Ising network of seven spins with a staggered mode

With Pauli matrices X, Y, Z, and no cut-off on the quanta, whose energy is the unit,
H = h + a†a + gV(a + a†), g = 0.2,
h = 0.25(X₁ + X₂ + X₃ + X₄ + X₅ + X₆ + X₇) − 0.25(Z₁Z₂ + Z₂Z₃ + Z₃Z₄ + Z₃Z₅ + Z₃Z₆ + Z₄Z₅ + Z₆Z₇),
V = Z₁ − Z₂ + Z₃ − Z₄ − Z₅ − Z₆ + Z₇.
Enclose the lowest energy E.

Bounds are rounded outwards (lower ones down, upper ones up). Gaps come from the printed numbers.

h has the lowest level −2.3057. With |A|² = A†A, dropping |a + gV|² leaves h − 0.04V² ≥ −2.541, where
V² = 7 − 2(Z₁Z₂ − Z₁Z₃ + Z₁Z₄ + Z₁Z₅ + Z₁Z₆ − Z₁Z₇ + Z₂Z₃ − Z₂Z₄ − Z₂Z₅ − Z₂Z₆ + Z₂Z₇ + Z₃Z₄ + Z₃Z₅ + Z₃Z₆ − Z₃Z₇ − Z₄Z₅ − Z₄Z₆ + Z₄Z₇ − Z₅Z₆ + Z₅Z₇ + Z₆Z₇).
The bound ignores the commutators
C = [h, V] = −0.5i(Y₁ − Y₂ + Y₃ − Y₄ − Y₅ − Y₆ + Y₇),
D = [V, C] = −X₁ − X₂ − X₃ − X₄ − X₅ − X₆ − X₇,
C†C = 1.75 − 0.5(Y₁Y₂ − Y₁Y₃ + Y₁Y₄ + Y₁Y₅ + Y₁Y₆ − Y₁Y₇ + Y₂Y₃ − Y₂Y₄ − Y₂Y₅ − Y₂Y₆ + Y₂Y₇ + Y₃Y₄ + Y₃Y₅ + Y₃Y₆ − Y₃Y₇ − Y₄Y₅ − Y₄Y₆ + Y₄Y₇ − Y₅Y₆ + Y₅Y₇ + Y₆Y₇).

Eigenstates have ⟨[H, Va]⟩ = ⟨(C − V)a − gV²⟩ = 0. Adding cg times this and its adjoint turns the square into |a + g(1 − c)V − gcC|², and leaves h − g²[(1 + c²)V² − c(1 − c)D + c²C†C]. Its lowest level, a lower bound on E for any c, is at least −2.533 at c = 0.05, −2.528 at 0.1, −2.527 at 0.15, −2.528 at 0.2 and −2.534 at 0.25 (near the best of eleven values tried, 60 ms in all). For c = 0.15 the operator is
h − 0.0409V² + 0.0051D − 0.0009C†C = −0.287875 + 0.2449(X₁ + X₂ + X₃ + X₄ + X₅ + X₆ + X₇) + 0.00045(Y₁Y₂ − Y₁Y₃ + Y₁Y₄ + Y₁Y₅ + Y₁Y₆ − Y₁Y₇ + Y₂Y₃ − Y₂Y₄ − Y₂Y₅ − Y₂Y₆ + Y₂Y₇ + Y₃Y₄ + Y₃Y₅ + Y₃Y₆ − Y₃Y₇ − Y₄Y₅ − Y₄Y₆ + Y₄Y₇ − Y₅Y₆ + Y₅Y₇ + Y₆Y₇) − 0.1682(Z₁Z₂ + Z₂Z₃ + Z₃Z₄ + Z₃Z₅ + Z₃Z₆ + Z₆Z₇) − 0.0818(Z₁Z₃ − Z₁Z₄ − Z₁Z₅ − Z₁Z₆ + Z₁Z₇ + Z₂Z₄ + Z₂Z₅ + Z₂Z₆ − Z₂Z₇ + Z₃Z₇ + Z₄Z₆ − Z₄Z₇ + Z₅Z₆ − Z₅Z₇) − 0.3318Z₄Z₅.

The adiabatic bound works with the coordinate q = (a + a†)/2 instead. The zero-point energy of an oscillator of frequency κ gives a†a ≥ (1 − κ²)q² − (1 − κ)/2, and what is left can be minimized at each q. The lowest level of h + 0.4qV is concave in q, so it lies above its chords, and its slope is at most 2.8 in size. At q = 0, ±0.2, …, ±1.6 it is at least −2.306, −2.397, −2.548, −2.747, −2.996, −3.289, −3.615, −3.967, −4.337. With κ = 0.4 the worst piece is −1.824 − 1.465q + 0.84q² − 0.3, at q ≈ 0.872, so E ≥ −2.763. A finer and wider grid gives −2.759 at κ = 0.4, and a coherent state at q = 0.5 gives E ≤ −2.390.

Ritz gives −2.423 with 1 quantum, −2.463 with 2, −2.4812 with 4 and −2.4823611 with 8. From below, E ≥ x if every 128×128 pivot Fₙ = h + n − x − (n + 1)g²VFₙ₊₁⁻¹V is positive, where a completed square shows Fₙ ≥ n/2 for large n. With that and Ritz at 19 quanta, E is in [−2.4823620, −2.4823619] (0.3 s). Relative to the shift from h's level (≈ 0.177) the gaps are 33% (square), 25% (commutator) and 156% (adiabatic).

uncertified means | h | V² | D | C†C
lowest level at c = 0 | −2.16 | 9.48 | 4.86 | 1.55
at c = 0.15 | −2.15 | 9.80 | 4.79 | 1.54
Ritz state, with ⟨a†a⟩ ≈ 0.28 | −2.13 | 9.33 | 4.52 | 1.94

As g varies, with the lower bounds on the left:
g | square | commutator (c) | adiabatic (κ) | E | coherent state
0.05 | −2.316 | −2.315 (0.2) | −2.354 (0.93) | [−2.313, −2.312] | −2.305
0.1 | −2.348 | −2.343 (0.2) | −2.439 (0.82) | [−2.335, −2.334] | −2.306
0.15 | −2.412 | −2.401 (0.2) | −2.560 (0.65) | [−2.381, −2.380] | −2.326
0.2 | −2.541 | −2.527 (0.15) | −2.759 (0.4) | [−2.483, −2.482] | −2.390
0.3 | −3.596 | −3.592 (0.03) | −3.954 (0.05) | [−3.532, −3.531] | −3.468
0.4 | −6.738 | −6.737 (0.01) | −7.205 (0.05) | [−6.717, −6.716] | −6.709